Anticommutation bounds for Ising bonds with mixed axes on a strip of 8 edge-sharing triangles

With Pauli matrices X, Y, Z on 10 sites, H is the sum of
−2XᵢXⱼ on i–j = 2–4, 3–4, 3–5, 4–5, 4–6, 5–6, 5–7, 6–7, 6–8, 7–8, 7–9
−ZᵢZⱼ on i–j = 1–2, 1–3, 2–3, 8–9, 8–10, 9–10
Bound its lowest eigenvalue E₀.

Bounds, including those on the stars' eigenvalues, are rounded outwards (lower ones down, upper ones up). Percentages come from the printed bounds.

The 17 terms alone give E₀ ≥ −11×2 − 6×1 = −28. If strings P anticommute in pairs, (Σ cP)² = Σ c². Split H into such groups, and add up their minima:
  −2X₂X₄ − Z₁Z₂ ≥ −√5
  −2X₃X₄ − Z₂Z₃ ≥ −√5
  −2X₃X₅ − Z₁Z₃ ≥ −√5
  −2X₆X₈ − Z₈Z₉ ≥ −√5
  −2X₇X₈ − Z₈Z₁₀ ≥ −√5
  −2X₇X₉ − Z₉Z₁₀ ≥ −√5
  the 5 terms left, one by one, ≥ −10
So E₀ ≥ −6×√5 − 5×2 ≥ −23.417.

Or split H into stars, each with half of each of one site's bonds. Their lowest eigenvalues are at least −1 for {1,10}, −1.415 for {2,9}, −2.237 for {3,8} and −4 for {4,5,6,7}, so E₀ ≥ −25.304.

From above, take a stabilizer state with X₂X₄ = X₃X₄ = X₃X₅ = X₄X₆ = X₅X₇ = X₆X₈ = X₇X₉ = +1. Then X₄X₅ = X₃X₄·X₃X₅ = +1, X₅X₆ = X₃X₄·X₃X₅·X₄X₆ = +1, X₆X₇ = X₃X₄·X₃X₅·X₄X₆·X₅X₇ = +1 and X₇X₈ = X₃X₄·X₃X₅·X₄X₆·X₅X₇·X₆X₈ = +1. The other 6 terms average 0, as each anticommutes with one of these (Z₁Z₂ with X₂X₄, Z₁Z₃ with X₃X₄, Z₂Z₃ with X₂X₄, Z₈Z₉ with X₆X₈, Z₈Z₁₀ with X₆X₈, Z₉Z₁₀ with X₇X₉). So E₀ ≤ −11×2 = −22.

Diagonalization certifies −23.11666 ≤ E₀ ≤ −23.11665. Relative to that upper bound, the groups are 1.3% off, the stars 9.5% and the stabilizer state 4.8%. A moment bound minimizes ⟨H⟩ requiring only ⟨O†O⟩ ≥ 0, for O in the span of 1 and:
  the 30 single Paulis (20 moments after symmetry): no gain over −28
  the 17 terms, knowing only which anticommute (Lovász): E₀ ≥ −23.417, 1.3% off
  the terms, with their true products (63 moments): E₀ ≥ −23.133, 0.071% off
  + all strings on a site or bond (103 moments): E₀ ≥ −23.11666, <0.001% off
  + products of touching terms (161 moments, 0.1 s): E₀ ≥ −23.11666, <0.001% off
  + products of any two terms (383 moments, 0.7 s): E₀ ≥ −23.11666, <0.001% off

Uncertified means of each type of term:
term | Lovász | last relaxation | a ground state
XX | 0.942 | 0.944 | 0.944
ZZ | 0.447 | 0.390 | 0.390